Making a bootstrap see the offset charge of a loop of three Josephson junctions

Superconducting islands 1 and 2 and the ground, 0, are joined by the junctions 1–0, 1–2 (flux phase π) and 2–0. A junction of the default area, 1, has capacitance C and Josephson energy 2, in units of e²/2C. H = 4(n − g)ᵀc⁻¹(n − g) + V, where c is the capacitance matrix in units of C, nⱼ = −i ∂/∂φⱼ counts Cooper pairs, with no cut-off, the offset charges are g = (0.5, 0.75), and
  V = −2 cos φ₁ − 2 cos φ₂ + 2 cos(φ₁ − φ₂).
Bound the ground energy E₀.

Bounds, including those on the charging energy, ε and the shift, are rounded outwards (lower ones down, upper ones up). Gaps and percentages come from the printed numbers.

Here c = [2, −1; −1, 2], so the charging energy at g = 0 is (8n₁² + 8n₁n₂ + 8n₂²)/3. With the offsets it is (16n₁² + 16n₁n₂ + 16n₂² − 28n₁ − 32n₂ + 19)/6. With uⱼ = exp(iφⱼ), n − g has the same commutators as n, so squares alone can't prove more than the ground energy at g = 0. But charges are integers, which makes each of these products P nonnegative:
  n₁(n₁ − 1), n₂(n₂ − 1), (n₁ + n₂ − 1)(n₁ + n₂ − 2), (n₁ − n₂)(n₁ − n₂ + 1)

Subtracting
  1.1n₁(n₁ − 1) + 0.1n₂(n₂ − 1) + 0.1(n₁ + n₂ − 1)(n₁ + n₂ − 2)
leaves the charging energy (44n₁² + 74n₁n₂ + 74n₂² − 98n₁ − 148n₂ + 89)/30, which is at least 0.3117 for all real n. Its offset can only raise the energy, so E₀ ≥ 0.3117 + min ε, where ε is the local energy of any exp F under (22n₁² + 37n₁n₂ + 37n₂²)/15 + V. Take
  F = 0.57 cos φ₁ + 0.47 cos φ₂ − 0.57 cos(φ₁ − φ₂)
  ∂₁F = −0.57 sin φ₁ + 0.57 sin(φ₁ − φ₂)
  ∂₂F = −0.47 sin φ₂ − 0.57 sin(φ₁ − φ₂)
  ε = (−224689 − 250077 cos φ₁ − 229457 cos φ₂ + 71478 cos 2φ₁ + 99123 cos(φ₁ + φ₂) + 250077 cos(φ₁ − φ₂) + 81733 cos 2φ₂ − 22743 cos(2φ₁ − φ₂) − 99123 cos(φ₁ − 2φ₂) + 71478 cos(2φ₁ − 2φ₂))/300000
A sum of squares proves ε ≥ −1.68, so E₀ ≥ −1.3683. On the charge states (0, 0), (0, 1), (0, 2), (1, 0), (1, 1),
  H = [19/6, −1, 0, −1, 0; −1, 0.5, −1, 1, −1; 0, −1, 19/6, 0, 1; −1, 1, 0, 7/6, −1; 0, −1, 1, −1, 7/6],
and the vector (0.19, 1, 0.19, −0.3, 0.3) gives E₀ ≤ −0.48.

Level L imposes ⟨O†O⟩ ≥ 0 on products of up to L of V's exponentials, or up to L − 1 and one charge, and ⟨O†PO⟩ ≥ 0 on products of up to L − 1. The duals are checked exactly. The gap is the distance to the best upper bound, relative to the shift E₀(g) − E₀(0) ≈ 0.339.

L | free moments | lower bound without P | with P | gap | seconds
1 | 20 | −1.51 | −1.42 | 1.9 | 0.03
2 | 98 | −1.1377 | −0.8332 | 0.13 | 0.4
3 | 248 | −1.1281 | −0.7921 | 0.012 | 8

A trial state with all |nⱼ| ≤ 15 gives E₀ ≤ −0.7882. At g = 0, the last bound without P and a similar trial state put E₀(0) in [−1.1281, −1.1274], so the shift lies in [0.3353, 0.3399]. At level 2 the heaviest term with P is about 0.84 O†PO, with P = n₁(n₁ − 1) and O ≈ 1 − 0.1u₁ + 0.2u₂ + 0.2u₂⁻¹ − 0.1u₁⁻¹ + 0.1u₁u₂⁻¹ + 0.1u₁⁻¹u₂, rounded to tenths and without any smaller terms.

kept at level 2 (selected cases) | lower bound | part of the full gain
no P | −1.1377 | 0%
only ⟨P⟩ ≥ 0 | −1.0687 | 22.7%
only single islands' P | −0.8929 | 80.4%
only P = n₁(n₁ − 1) | −0.9319 | 67.6%
only P = n₂(n₂ − 1) | −1.0573 | 26.4%
only P = (n₁ + n₂ − 1)(n₁ + n₂ − 2) | −1.0573 | 26.4%
everything | −0.8332 | 100%

The last optimum without P has ⟨n⟩ = g, and its least ⟨P⟩ is ⟨n₁(n₁ − 1)⟩ = −0.12, which no integer charge allows.

As the first offset varies, with the products P shifted to follow it:

g₁ | E₀, from level 2 and a trial state
0 | [−1.030, −1.007]
0.2 | [−1.048, −1.025]
0.4 | [−0.931, −0.898]
0.6 | [−0.754, −0.679]
0.8 | [−0.884, −0.846]